Moment hierarchy for a compass–Γ-type model on the octahedral lattice, K = (1, 1), Γ = 1

Spins 1/2 with Pauli matrices σ = (X, Y, Z) sit on the infinite octahedral lattice (corner-sharing octahedra, as the anions of a cubic perovskite). Its 3D cell has three sites (A1, A2, B), and B(−1,0,0) is B shifted by (−1,0,0) cells. Each cell's twelve bonds form two symmetry classes:
class 1, K₁ = 1: x-bonds A1–B, A1–B(−1,0,0), A1–B(0,0,1), A1–B(−1,0,1); y-bonds A2–B, A2–B(0,−1,0), A2–B(0,0,1), A2–B(0,−1,1) (making a connected net)
class 2, K₂ = 1: x-bonds A1–A2(−1,0,0), A1–A2(0,1,0); y-bonds A1–A2, A1–A2(−1,1,0) (making sheets)
H = Σ K σᵞᵢσᵞⱼ + Γ Σ (σᵅᵢσᵝⱼ + σᵝᵢσᵅⱼ) counts each bond once, with Γ = 1. Here γ is the bond's own axis, and α and β are the other two. Bound the ground-state energy per site, e.

Bounds and proved ranges are rounded outwards (lower ends down, upper ends up). Gaps and percentages come from the printed numbers.

Let k₁, k₂ be the means of ⟨σᵞσᵞ⟩ over each class and g₁, g₂ those of ⟨σᵅσᵝ + σᵝσᵅ⟩ over each class. Then e = (8/3)k₁ + (4/3)k₂ + (8/3)g₁ + (4/3)g₂. A symmetry that permutes the bonds' axes permutes X, Y and Z with them, by a rotation that includes time reversal if the permutation is odd. One bond is diagonal in Bell states, with levels −1, −1, −1, 3. Term by term, e ≥ −4 × 1 = −4.0000.

Any state bounds e from above. These repeat a unit along the given cell vectors, perhaps with commuting or disjoint gates on top, so that interval arithmetic can evaluate them on the infinite lattice.
optimized unit | repeated by | e ≤
three unentangled spins | (1,0,0) (0,1,0) (0,0,1) | −3.3333
three spins with 12 commuting gates exp(−iθSᶻSᶻ), one a bond, in local axes | (1,0,0) (0,1,0) (0,0,1) | −3.3492
one 12-site cluster | (1,0,1) (1,0,−1) (0,2,0) | −3.3438
one 12-site cluster joined by three 4-site gates | (1,0,1) (1,0,−1) (0,2,0) | −3.3482

The matrix ⟨P†Q⟩ over any list of operators is positive semidefinite in every state. A ground state averaged over symmetries keeps its energy, so entries can be equated under translations and 8 point operations, and many vanish or coincide by spin symmetries and time reversal. Optimizing over the remaining entries, or moments, is a semidefinite program, whose dual certificate is verified in interval arithmetic. Lists are centred on A1 and B, with 1 included, and reach is the sum of an operator's sites' distances from the centre, in bonds. For example, with A1, B, A2(−1,0,0), A2 as sites 0 to 3, the matrix's real part includes
P \ Q | X₀ | X₁ | X₂ | iZ₀Z₁ | iZ₀Z₂
X₀ | 1 | k₁ | k₂ | ⟨Y₀Z₁⟩ | ⟨Y₀Z₂⟩
X₁ | k₁ | 1 | ⟨X₁X₂⟩ | ⟨Z₀Y₁⟩ | 0
X₂ | k₂ | ⟨X₁X₂⟩ | 1 | 0 | ⟨Z₀Y₂⟩
iZ₀Z₁ | ⟨Y₀Z₁⟩ | ⟨Z₀Y₁⟩ | 0 | 1 | ⟨Z₁Z₂⟩
iZ₀Z₂ | ⟨Y₀Z₂⟩ | 0 | ⟨Z₀Y₂⟩ | ⟨Z₁Z₂⟩ | 1

rung | operators added (how many at each centre) | moments | e ≥ | relative gap to −3.3492 | uncertified k₁, k₂, g₁, g₂ | seconds
1 | X, Y, Z to reach 1 (27+27); H's own bond strings to reach 1 (24+24) | 97 | −3.5094 | 4.8% | −0.20, −0.41, −0.73, −0.36 | <0.1
2 | X, Y, Z to reach 2 (117+117); H's own bond strings to reach 2 (48+48) | 731 | −3.4270 | 2.3% | −0.19, −0.41, −0.76, −0.27 | 1
3 | other Pauli strings on bonds to reach 1 (48+48) | 1025 | −3.3594 | 0.30% | −0.17, −0.35, −0.82, −0.18 | 2
4 | X, Y, Z to reach 3 (321+321); other Pauli strings on bonds to reach 2 (96+96) | 3165 | −3.3563 | 0.21% | −0.17, −0.35, −0.82, −0.18 | 28

Starting from rung 3's −3.3594, each group of operators is either dropped or extended by one shell, and the extensions' gains were used to choose rung 4:
operators | e ≥ if dropped | next reach (how many) | moments | e ≥ if extended
X, Y, Z | −3.3710 | 3 (321+321) | 1989 | −3.3564
H's own bond strings | −3.3655 | not run | – | –
other Pauli strings on bonds | −3.4270 | 2 (96+96) | 2201 | −3.3590
Dropping other Pauli strings on bonds costs most, 0.0676 or 663% of that rung's gap. Of the extensions that were run, that of X, Y, Z gains most, 0.003 or 29% of that rung's gap.

Rung 4 raises the −4.0000 found by hand to −3.3563, with a separate certificate that isn't printed. So −3.3563 ≤ e ≤ −3.3492, which is 0.0159 to 0.0230 below the unentangled state's −3.3333. Diagonalizing 12 sites with periods (1,1,1) (1,1,−1) (1,−1,1) gives an uncertified −3.3562. Minimizing and maximizing a mean under rung 3 and e ≤ −3.3492 bounds it too.
symmetry-averaged mean | rung 4, uncertified | best trial state | proved range
k₁ | −0.170 | −0.167 | −0.231 to −0.111
k₂ | −0.352 | −0.347 | −0.414 to −0.288
g₁ | −0.822 | −0.829 | not run
g₂ | −0.181 | −0.173 | −0.251 to −0.123

At other values of Γ, rung 3 and a state with commuting gates, its repeating unit and angles chosen afresh for each row, give these bounds, beside the rung's uncertified means:
Γ | e ≥ | e ≤ | relative gap | k₁ | k₂ | g₁ | g₂
0.25 | −2.3726 | −2.2998 | 3.2% | −0.60 | −0.51 | −0.12 | 0.01
0.5 | −2.5172 | −2.4635 | 2.2% | −0.52 | −0.51 | −0.34 | 0.01
0.75 | −2.8382 | −2.8110 | 0.97% | −0.35 | −0.47 | −0.61 | −0.05
1.25 | −4.0279 | −4.0061 | 0.54% | −0.06 | −0.22 | −0.92 | −0.30
1.5 | −4.7724 | −4.7244 | 1.0% | 0.001 | −0.13 | −0.96 | −0.39
2 | −6.3607 | −6.2638 | 1.5% | 0.06 | −0.01 | −0.98 | −0.49